An electron and a repulsive charge in a hard sphere with an electric field and a magnetic field

In atomic units and without spin, H = ½(p + A)² + 1/r + z, with A = 0.45(−y, x, 0), in the continuum ball r < 3, with ψ = 0 at its wall. Enclose E, the lowest level with L_z = −1. Levels are counted within that sector.

Bounds are rounded outwards (lower ones and floors down, upper ones up). Gaps come from the printed numbers.

Split off U = z + 0.10125(x² + y²), which is at least −3 in the ball. The rest, including 0.45L_z, separates, and local energies bound its first levels:
level | orbital | at least | with U = −3
1 | 2p | 1.270 | −1.730
2 | 3d | 1.932 | −1.068
3 | 4f | 2.764 | −0.236
4 | 3p | 3.633 | 0.633
5 | 5g | 3.747 | 0.747
6 | 4d | 4.817 | 1.817
7 | 6h | 4.874 | 1.874
8 | 7i | 6.138 | 3.138

Try f = r(3 − r)Y(1, −1), where Y(ℓ, m) are normalized spherical harmonics with Condon–Shortley signs.
  zY(1, −1) = r[(√5/5)Y(2, −1)], and ⟨r⟩ = 15/8.
  (x² + y²)Y(1, −1) = r²[(4/5)Y(1, −1) − (2√14/35)Y(3, −1)], and ⟨r²⟩ = 15/4.
With ⟨½p²⟩ = 7/6 and ⟨1/r⟩ = 7/12, E ≤ 7/6 + 7/12 − 0.45 + 0.30375 ≤ 1.604, and the variance is 1.180. Temple's bound E ≥ ⟨H⟩ − variance/(ρ − ⟨H⟩) needs a floor ρ under level 2 but above ⟨H⟩, and −1.068 is too low.

To raise it, replace U by sU − 3(1 − s), so that every level rises with s. A floor ρ for one level then stays valid at larger s. There, each negative root of (H − ρ)v = μ(H − ρ)²v in a basis gives a floor ρ + 1/μ for one of the levels below (Lehmann). With 105 polynomials, and each s chosen beforehand from their Ritz values:
s | floor used | new floors, from level 1 | seconds, given the matrices
0.35 | 3.138 for level 8 | −0.710, 0.052, 0.897, 1.724, 1.887, 2.928, 3.019 | 0.006
0.65 | 2.928 for level 6 | −0.006, 0.959, 1.860, 2.585, 2.865 | 0.005
0.7 | 2.865 for level 5 | 0.101, 1.102, 2.018, 2.722 | 0.005
0.9 | 2.722 for level 4 | 0.505, 1.653, 2.642 | 0.005
1 | 2.642 for level 3 | 0.695, 1.916 | 0.005
With ρ = 1.916 as the floor for level 2, the single function f gives about 1.6038 − 1.180/0.3122, so E ≥ −2.2. Three orthogonal functions, each normalized, do better:
function | row of H | row of H² | coefficient
r(3 − r)Y(1, −1) | 1.6037, 0.8660, −0.0897 | 3.7522, 3.4325, 0.4106 | 10
r²(3 − r)Y(2, −1) | 0.8660, 2.3151, 1.0234 | 3.4325, 8.9618, 5.8479 | −5
r³(3 − r)Y(3, −1) | −0.0897, 1.0234, 3.3443 | 0.4106, 5.8479, 18.3201 | 1
That mixture has ⟨H⟩ ≈ 122.9638/126 ≈ 0.9759, ⟨H²⟩ ≈ 224.0681/126 ≈ 1.7783 and variance 0.826, so 0.09 ≤ E ≤ 0.98.

Lehmann's lower bound is Temple's for the best mixture. Here it and Ritz's upper bound use polynomials in r, x, y and z that vanish at the wall, and Δ ≈ 1.22 is the distance to level 2.
degree | functions | Lehmann from 1.916 | Ritz | gap/Δ | seconds, given the matrices
2 | 1 | −2.2 | 1.7 | 3.2 | 0.004
3 | 3 | 0.19 | 1.03 | 0.69 | 0.004
4 | 6 | 0.64 | 0.80 | 0.13 | 0.004
5 | 10 | 0.687 | 0.719 | 0.026 | 0.005
6 | 15 | 0.6945 | 0.6994 | 0.0040 | 0.004
8 | 28 | 0.695908 | 0.695970 | 5.1e-5 | 0.005
10 | 45 | 0.6959315 | 0.6959341 | 2.1e-6 | 0.005
12 | 66 | 0.695933844 | 0.695933857 | 1.1e-8 | 0.006
The first floor, −1.068, is below E itself.

The best function has ⟨z⟩ ≈ −1.33 (f has 0) and ⟨x² + y²⟩ ≈ 2.05 (f has 3.00), and its largest weights are 0.4311 on Y(1, −1), 0.4075 on Y(2, −1), 0.1350 on Y(3, −1), 0.0236 on Y(4, −1) and 0.0026 on Y(5, −1) (uncertified).

Scaling the applied fields:
factor | steps in s | level 2's floor before | after | lower | upper
0.1 | 1 | 2.037 | 2.339 | 1.66761 | 1.66762
0.3 | 2 | 1.347 | 2.258 | 1.51742 | 1.51743
0.7 | 4 | −0.033 | 2.083 | 1.08710 | 1.08711
1 | 5 | −1.068 | 1.916 | 0.69593 | 0.69594
1.3 | 6 | −2.103 | 1.717 | 0.26991 | 0.26992